Slicing a valley into transverse oscillators

A particle in two dimensions has H = −∇² + V with V = x⁴ + 2x² + (x²/2 + 3)²(y − x²)² (ħ²/2m = 1). E₀ is its lowest energy. Bound E₀ from below by solving for y at fixed x, and from above by a trial state.

Bounds are rounded outwards (lower ones down, upper ones up). Gaps and percentages come from the rounded numbers as printed.

At fixed x the y oscillator has energy at least x²/2 + 3. So E₀ is at least the lowest level of a particle on the line, for which now V = x⁴ + 5x²/2 + 3. Its ground state is even, so work on x > 0. For real W(x), integrating ‖ψ′ + Wψ‖² by parts gives H = A†A + U, with A = d/dx + W and U = V + W′ − W² (W(0) = 0 leaves no boundary term). As A†A ≥ 0, E₀ ≥ inf U, and a number lies under U if the difference can be written with no negative term.

With W = ax, U = x⁴ + (5/2 − a²)x² + a + 3, and inf U is largest near a = 1.75. For W = 5x/3,
  W′ = 5/3 and W² = 25x²/9
  U = x⁴ − 5x²/18 + 14/3
  U − 37/8 = x⁴ − 5x²/18 + 1/24 = (x² − 5/36)² + 29/1296 ≥ 0
so E₀ ≥ 37/8 > 4.62.

With W = bx² + ax, U = (1 − b²)x⁴ − 2abx³ + (5/2 − a²)x² + 2bx + a + 3, and inf U is largest near a = 1.75 and b = 0.193. For W = x²/3 + 5x/3,
  W′ = 2x/3 + 5/3 and W² = x⁴/9 + 10x³/9 + 25x²/9
  U = 8x⁴/9 − 10x³/9 − 5x²/18 + 2x/3 + 14/3
  U − 14/3 = 8x⁴/9 − 10x³/9 − 5x²/18 + 2x/3 = x(x − 1)²(8x/9 + 2/3) + x²/6 ≥ 0
so E₀ ≥ 14/3 > 4.66.

Upper bound, in the plane. Under ψ², let x and y − κx² be independent Gaussians with variances α and β, and means 0. The Gaussian has ⟨H⟩ = 1/(4α) + 1/(4β) + ακ²/β + 3α² + 2α + β(3α²/4 + 3α + 9) + (1 − κ)²(105α⁴/4 + 45α³ + 27α²), and α = 1/6, β = 1/6 and κ = 1/2 give E₀ ≤ 3/2 + 3/2 + 1/4 + 5/12 + 457/288 + 1691/6912 = 38003/6912 < 5.50.

So 4.66 ≤ E₀ ≤ 5.50, a gap of 16% of the zero-point energy. Numerically (uncertified) E₀ ≈ 5.354. On the same scale the lower bounds 4.62 and 4.66 miss it by 14% and 13%, and the upper by 2.7%. The problem on the line has its level near 4.808, so slicing causes 79% of the best lower bound's miss.